A one-dimensional cluster A₂BC with contact forces

The real line holds two bosons A of mass 3, one particle B of mass 1 and one particle C of mass 5. H = Σpᵢ²/2mᵢ + Σgᵢⱼδ(xᵢ − xⱼ) over six pairs (ħ = 1), where g(AA) = −1, g(AB) = −1, g(AC) = −3 and g(BC) = 0. Is A₂BC stable, and where is the bottom E of its spectrum?

Decimal bounds, including those on the margin of stability, are rounded outwards (lower ones down, upper ones up). Percentages come from the printed bounds.

A pair of reduced mass μ has the cusp exp(−κ|x|), with κ = −μg: κ(AA) = 1 × 3/2 = 3/2, κ(AB) = 1 × 3/4 = 3/4, κ(AC) = 3 × 15/8 = 45/8 and κ(BC) = 0 × 5/6 = 0. So A₂ is bound at −½ × 3/2 × 1 = −3/4, AB is bound at −½ × 3/4 × 1 = −3/8 and AC is bound at −½ × 45/8 × 3 = −135/16.

Hall–Post: the internal kinetic energy is the sum of the pairs' relative ones with weights (mᵢ + mⱼ)/12, and each weight divides that pair's energy. That gives E ≥ −(3/4)/(1/2) − 2 × (3/8)/(1/3) − 2 × (135/16)/(2/3) = −465/16 = −29.0625.

Barta: E is at least the least Hψ/ψ of any positive ψ. The product ψ of the six cusps cancels every δ, and decays in each gap at the rate a = Σκ of the pairs spanning it. With vᵢ = −∂ᵢ ln ψ/mᵢ, the six orderings up to reflection have
ordering | a | v | Hψ/ψ = −Σ½mv² | probability
AABC | 63/8, 51/4, 45/4 | −21/8, −13/8, 3/2, 9/4 | −1323/128 − 507/128 − 9/8 − 405/32 = −1797/64 | 0.0302
AACB | 63/8, 51/4, 3/2 | −21/8, −13/8, 9/4, 3/2 | −1323/128 − 507/128 − 405/32 − 9/8 = −1797/64 | 0.2268
ABAC | 63/8, 63/8, 45/4 | −21/8, 0, −9/8, 9/4 | −1323/128 − 243/128 − 405/32 = −1593/64 | 0.0490
ABCA | 63/8, 63/8, 63/8 | −21/8, 0, 0, 21/8 | −1323/128 − 1323/128 = −1323/64 | 0.0699
ACAB | 63/8, 63/8, 3/2 | −21/8, 0, 17/8, 3/2 | −1323/128 − 867/128 − 9/8 = −1167/64 | 0.3671
BAAC | 3/2, 63/8, 45/4 | −3/2, −17/8, −9/8, 9/4 | −9/8 − 867/128 − 243/128 − 405/32 = −1437/64 | 0.2570
The least value, in AABC and AACB, proves E ≥ −1797/64 ≥ −28.0782. The probabilities go as 1/Πa, and averaging with their unrounded values gives E ≤ −102249/4576 ≤ −22.3446.

The v need not be a gradient. Squaring ∂ᵢ + mᵢvᵢ proves E ≥ −max Σ½mv² whenever the separation speeds of two neighbours, before and after their exchange, add up to at least −2g: 2 for AA, 2 for AB, 6 for AC and 0 for BC. The optimum rounds to this, with v reversed and negated in mirror images.
ordering | v | Σ½mv²
AABC | −2.4, −1.4, 1.45, 1.99 | 22.5315
AACB | −2.4, −1.4, 1.99, 1.45 | 22.5315
ABAC | −2.51, −0.17, −1.02, 2.15 | 22.58145
ABCA | −2.7, −0.05, −0.05, 2.78 | 22.5351
ACAB | −2.81, −0.15, 2.46, 1.81 | 22.61585
BAAC | −1.75, −2.09, −1.09, 2.25 | 22.5218
In ACAB, for instance, AC has 2.66 + 3.34 = 6 with CAAB, CA has 2.61 + 3.39 = 6 with AACB and AB has −0.65 + 2.65 = 2 with ACBA. Hence E ≥ −22.61585.

For an upper bound, let the rate in a gap depend freely on the two groups that it separates: a = 8 for A–ABC, 1.7 for B–A₂C, 11.2 for C–A₂B, 12.1 for A₂–BC and 8.3 for AB–AC.
ordering | probability | v | Σ½mv² | contacts Σga
AABC | 0.0363 | −8/3, −41/30, 0.9, 2.24 | 26.42 | −8 − 12.1 = −20.1
AACB | 0.2391 | −8/3, −41/30, 2.08, 1.7 | 25.73 | −8 − 36.3 = −44.3
ABAC | 0.0529 | −8/3, −0.3, −29/30, 2.24 | 24.66 | −8 − 8.3 − 33.6 = −49.9
ABCA | 0.0741 | −8/3, −0.3, 0.06, 8/3 | 21.39 | −8 − 24 = −32
ACAB | 0.3486 | −8/3, −0.06, 2.2, 1.7 | 19.38 | −24 − 24.9 − 1.7 = −50.6
BAAC | 0.2490 | −1.7, −2.2, −29/30, 2.24 | 22.65 | −1.7 − 8.3 − 33.6 = −43.6
The unrounded entries give E ≤ −22.4324, and sums of 3, 8 and 24 such functions, with identical particles told apart and then symmetrized, give −22.4491, −22.4761 and −22.4847 (1.3 s).

Against E ≤ −22.4847, relative gaps are 29% for Hall–Post, 25% for Barta and 0.33% for the unrounded v, whose bound is −22.5597 (20 ms). Uncertified, the optimum's multipliers (and the trial state) give probability 0.326 (0.343) to ACAB, 0.262 (0.250) to AACB and 0.244 (0.245) to BAAC, the trial state's three likeliest orderings, while ⟨δ⟩ is 4.12 (4.22) for AA, 1.45 (1.43) for AB, 6.35 (6.32) for AC and 1.35 (1.38) for BC.

The same bound on the fragments gives thresholds of at least −21.0043 for B + A₂C, at least −8.8780 for A + ABC, −141/16 for AB + AC, at least −1.9728 for C + A₂B and −3/4 for A₂ + BC. So A₂BC is stable, by at least 1.4804, or about 6.6% of |E|.